Dicke model of 5 qubits

N = 5 qubits with Pauli matrices X, Y, Z couple to an untruncated mode through q = a + a† and y = ΣXᵢ/√N. In units of a's quantum,
H = a†a + 0.25ΣZᵢ + 0.6qy.
Enclose the ground energy E over all spin sectors, and ⟨q²⟩.

Bounds are rounded outwards (lower ones down, upper ones up), and product states' energies are rounded up. Gaps come from the printed numbers.

With |A|² = A†A, a†a = |a − a†|²/4 + q²/4 − 1/2, so the commuting coordinates x = (q, y) have the potential xᵀKx/4, with K = [1, 1.2; 1.2, 0]. The qubits' splitting is Δ = 0.5. If their total spin were an oscillator (Holstein–Primakoff), the squared frequencies would be the eigenvalues of diag(1, 0.5)(K + diag(0, 0.5)), so z² − 1.25z − 0.47 = 0 and z ≈ −0.303, 1.55. A negative root means that ⟨X⟩ = 0 is unstable at large N, so there is no estimate. A product state with ⟨X⟩ = 0.938, and each mode in its best Gaussian state, gives E ≤ −2.0170. Ritz's method on 486 permutation-symmetric states about ⟨X⟩ = 0 gives E ≤ −2.0443, a gain of C ≈ 0.0273.

From below, subtract |A|²/4 for one operator A on each mode and each qubit, as if the ground state were a Gaussian in x.
For a: A = (a − a†) + 0.96q + 1.14y. Its commutator leaves (0.96 − 1)/2 = −0.02.
For a qubit: A = −icY + 1.21(X − y/√5) + (0.25q + 0.36y)/√5. Its own X has the weight 1.21 + (0.36 − 1.21)/5 = 1.04, so c = 0.5/1.04 ≈ 0.48077 makes the commutator supply 0.25Z. In the sum over the group, Σ(X − y/√N)² = N − y² and its cross terms cancel, so the group costs 5(c² + 1.21²)/4 ≤ 2.1191.
Let W's rows be the linear forms in x that end each A. What is left of K is
K + diag(0, 1.21²) − WᵀW = [0.0159, 0.0156; 0.0156, 0.0349].
That is positive semidefinite, with the nonzero pivots 0.016, 0.020, so E ≥ −0.02 − 2.1191 = −2.1391.

With more digits, and with parts of W left out:
restriction | lower bound | gap/C | time
no x in the mode's A (adiabatic) | −2.518 | 17 | 10 ms
W diagonal | −2.594 | 20 | 10 ms
no q in the qubits' A | −2.135 | 3.3 | 10 ms
no y in the mode's A | −2.479 | 16 | 10 ms
no restriction | −2.1133 | 2.5 | 10 ms

Re-optimized squares give H + 0.05q² ≥ −1.8245 and H − 0.05q² ≥ −2.5559. Subtracting E ≤ −2.0443 and dividing shows 4.396 ≤ ⟨q²⟩ ≤ 10.232 in the ground state, where a's vacuum has 1.

With one thing changed, and C taken afresh in each row:
change | product state's ⟨X⟩ | its energy | oscillator estimate | E | gap/C
mode–qubit couplings × 0.25 | 0 | −1.250000 | −1.265912 | [−1.265750, −1.265720] | 0.0019
× 0.5 | 0 | −1.2500 | −1.3331 | [−1.3259, −1.3244] | 0.020
× 0.75 | 0.787 | −1.398 | unstable | [−1.536, −1.502] | 0.33
× 1.5 | 0.988 | −4.1464 | unstable | [−4.1954, −4.1516] | 8.4
× 2 | 0.996 | −7.2542 | unstable | [−7.2831, −7.2559] | 16
each N × 4 | 0.938 | −8.068 | unstable | [−8.152, −8.087] | 3.4
each N × 20 | 0.938 | −40.340 | unstable | [−40.421, −40.358] | 3.5